Ground-state bootstrap of a soft mode with two components

On the whole of ℝ², with ħ = 1, H = ½(p_x² + p_y²) + V and
  V = (x² + y²) − 0.25(x² + y²)² + 2x²y² + 0.1(x² + y²)³.
Bound the ground energy E₀ on both sides.

Bounds, including derived ones, are rounded outwards (lower ones down, upper ones up). Widths and growth factors come from the printed numbers, and keep two significant digits.

Expanded, V = 0.1x⁶ + 0.3x⁴y² + 0.3x²y⁴ + 0.1y⁶ − 0.25x⁴ + 1.5x²y² − 0.25y⁴ + x² + y². The ground state is invariant under y → −y, x → −x and (x, y) → (y, x). The partial derivatives of V are
  V_x = 0.6x⁵ + 1.2x³y² + 0.6xy⁴ − x³ + 3xy² + 2x
  V_y = 0.6x⁴y + 1.2x²y³ + 0.6y⁵ + 3x²y − y³ + 2y
Stationarity, ⟨[H, O]⟩ = 0, gives
  O = xp_x: ⟨p_x²⟩ = 0.6⟨x⁶⟩ + 1.2⟨x⁴y²⟩ + 0.6⟨x²y⁴⟩ − ⟨x⁴⟩ + 3⟨x²y²⟩ + 2⟨x²⟩
So E₀ = ⟨ε⟩, with ε = 0.4x⁶ + 1.2x⁴y² + 1.2x²y⁴ + 0.4y⁶ − 0.75x⁴ + 4.5x²y² − 0.75y⁴ + 2x² + 2y².

Every state has ⟨O†O⟩ ≥ 0, and the ground state also has ⟨O†[H, O]⟩ ≥ 0, as O cannot lower its energy. For O = ∂_x + W, with a polynomial W, these are ⟨P⟩ ≥ 0 and ⟨N⟩ ≥ 0, where
  P = xV_x + W² − W_x, N = ½V_xx − 2WV_x + 0.5|∇W|², and likewise in the other variables.

From below:
  O = ∂_x + 1.5x − 0.02x³ + 0.58xy²: P₁ = 0.6004x⁶ + 1.1768x⁴y² + 0.9364x²y⁴ − 1.06x⁴ + 4.74x²y² + 4.31x² − 0.58y² − 1.5
  O = ∂_y + 1.5y + 0.58x²y − 0.02y³: P₂ = 0.9364x⁴y² + 1.1768x²y⁴ + 0.6004y⁶ + 4.74x²y² − 1.06y⁴ − 0.58x² + 4.31y² − 1.5
  ε − 0.5P₁ − 0.5P₂ = 0.0998x⁶ + 0.1434x⁴y² + 0.1434x²y⁴ + 0.0998y⁶ − 0.22x⁴ − 0.24x²y² − 0.22y⁴ + 0.135x² + 0.135y² + 1.5
This equals 1.5 + Σ vᵀGv, where the positive pivots of G's Gaussian elimination show that it is a sum of squares:
  v = (xy², x³, x), G = [0.0634, 0.0367, −0.06; 0.0367, 0.0998, −0.11; −0.06, −0.11, 0.135], pivots ≈ 0.063, 0.079, 0.0061
  v = (y³, x²y, y), G = [0.0998, 0.04, −0.11; 0.04, 0.07, −0.06; −0.11, −0.06, 0.135], pivots ≈ 0.10, 0.054, 0.0091
Hence E₀ ≥ 1.5.

From above:
  O = ∂_x + 2.3x: N₃ = −2.76x⁶ − 5.52x⁴y² − 2.76x²y⁴ + 6.1x⁴ − 12x²y² + 0.3y⁴ − 10.7x² + 1.5y² + 3.645
  O = ∂_y + 2.3y: N₄ = −2.76x⁴y² − 5.52x²y⁴ − 2.76y⁶ + 0.3x⁴ − 12x²y² + 6.1y⁴ + 1.5x² − 10.7y² + 3.645
  −ε − 0.3N₃ − 0.3N₄ = 0.428x⁶ + 1.284x⁴y² + 1.284x²y⁴ + 0.428y⁶ − 1.17x⁴ + 2.7x²y² − 1.17y⁴ + 0.76x² + 0.76y² − 2.187
This equals −2.27 + 4.44x²y² + Σ vᵀGv:
  v = (y², x², 1), G = [0.036, 0.035, −0.047; 0.035, 0.036, −0.047; −0.047, −0.047, 0.083], pivots ≈ 0.036, 0.0020, 0.021
  v = (xy², x³, x), G = [1.284, 0.642, −0.905; 0.642, 0.428, −0.603; −0.905, −0.603, 0.854], pivots ≈ 1.3, 0.11, 0.0044
  v = (y³, y), G = [0.428, −0.603; −0.603, 0.854], pivots ≈ 0.43, 0.0044
Hence E₀ ≤ 2.27.

From above:
  O = ∂_x + 1.2x − 0.3x³ + 2.9xy²: P₅ = 0.69x⁶ − 0.54x⁴y² + 9.01x²y⁴ − 1.72x⁴ + 9.96x²y² + 4.34x² − 2.9y² − 1.2
  O = ∂_x + 2.1x: N₆ = −2.52x⁶ − 5.04x⁴y² − 2.52x²y⁴ + 5.7x⁴ − 10.8x²y² + 0.3y⁴ − 9.9x² + 1.5y² + 3.205
  O = ∂_y + 1.2y + 2.9x²y − 0.3y³: P₇ = 9.01x⁴y² − 0.54x²y⁴ + 0.69y⁶ + 9.96x²y² − 1.72y⁴ − 2.9x² + 4.34y² − 1.2
  O = ∂_y + 2.1y: N₈ = −2.52x⁴y² − 5.04x²y⁴ − 2.52y⁶ + 0.3x⁴ − 10.8x²y² + 5.7y⁴ + 1.5x² − 9.9y² + 3.205
  −ε − 0.18P₅ − 0.37N₆ − 0.18P₇ − 0.37N₈ = 0.4082x⁶ + 0.0726x⁴y² + 0.0726x²y⁴ + 0.4082y⁶ − 1.1604x⁴ − 0.0936x²y² − 1.1604y⁴ + 0.8488x² + 0.8488y² − 1.9397
This equals −1.9397 + Σ vᵀGv:
  v = (x³, x), G = [0.4082, −0.5802; −0.5802, 0.8488], pivots ≈ 0.41, 0.024
  v = (y³, x²y, y), G = [0.4082, 0.0363, −0.5802; 0.0363, 0.0726, −0.0468; −0.5802, −0.0468, 0.8488], pivots ≈ 0.41, 0.069, 0.024
Hence E₀ ≤ 1.9397.

Give weight 1 to x and y and weight 3 to each momentum. Both conditions, for all O up to a total weight, and stationarity, for products of two such O, form a semidefinite program in the moments. Its least and greatest ⟨H⟩ bound E₀, and its duals are checked exactly. The width between the bounds is relative to the zero-point energy, E₀ − min V ≈ 1.54.

constraints | free moments | lower | upper | width | seconds
⟨V⟩ with position moments only | 5 | −0.0001 | none | — | 0.03
weight 3, without ⟨O†[H, O]⟩ ≥ 0 | 5 | 1.508 | none | — | 0.03
weight 3 (12 operators) | 7 | 1.508 | 1.92 | 0.27 | 0.06
weight 4 (21 operators) | 12 | 1.5322 | 1.561 | 0.019 | 0.1
weight 5 (33 operators) | 18 | 1.54017 | 1.5416 | 9.3×10⁻⁴ | 0.2
weight 6 (51 operators) | 24 | 1.540446 | 1.540483 | 2.4×10⁻⁵ | 0.3
weight 7 (75 operators) | 33 | 1.54045672 | 1.54045698 | 1.7×10⁻⁷ | 0.6

Trial states give E₀ ≤ 1.556 (Hartree product) and E₀ ≤ 1.54045676 (44 oscillator states a variable). The bootstrap's upper bound passes the first at weight 5.

With constraints left out at weight 5, each bound's distance from the opposite end of the best interval, [1.54045672, 1.54045676], grows by the factor in brackets:

restriction | lower | upper
momenta appear in no product | 1.5379 (×8.9) | 1.82 (×240)
no O above weight 3 mixes variables | 1.5369 (×12) | 1.68 (×120)
⟨O†O⟩ only without momenta | 1.17 (×1300) | 1.65 (×96)
⟨O†[H, O]⟩ ≥ 0 only to weight 4, stationarity kept | 1.53989 (×2.0) | 1.5478 (×6.4)
⟨O†O⟩ only to weight 4 | 1.5322 (×29) | 1.560 (×17)

The same constraints bound other means. The further columns are uncertified.

mean of | certified at weight 5 | a loose optimum at weight 3, without ⟨O†[H, O]⟩ ≥ 0 | Hartree product state
x² | [0.29271, 0.29356] | 0.3047 | 0.28
x²y² | [0.07337, 0.07385] | 0.080 | 0.081
x⁴ | [0.2513, 0.2537] | 0.2856 | 0.23
p_x² | [0.8657, 0.8670] | 0.83 | 0.88

The loose optimum has ⟨x⁴⟩/⟨x²⟩² = 3.08, while the true ratio is in [2.916, 2.962]. The covariance of x² and y² is in [−0.01281, −0.01182], so they are anticorrelated. O = x − 0.02x³ − 0.12xy² has zero mean, ⟨O[H, O]⟩ ≤ 0.4523 and ⟨O²⟩ ≥ 0.2661, so E₁ − E₀ ≤ 1.700 (diagonalization gives 1.696).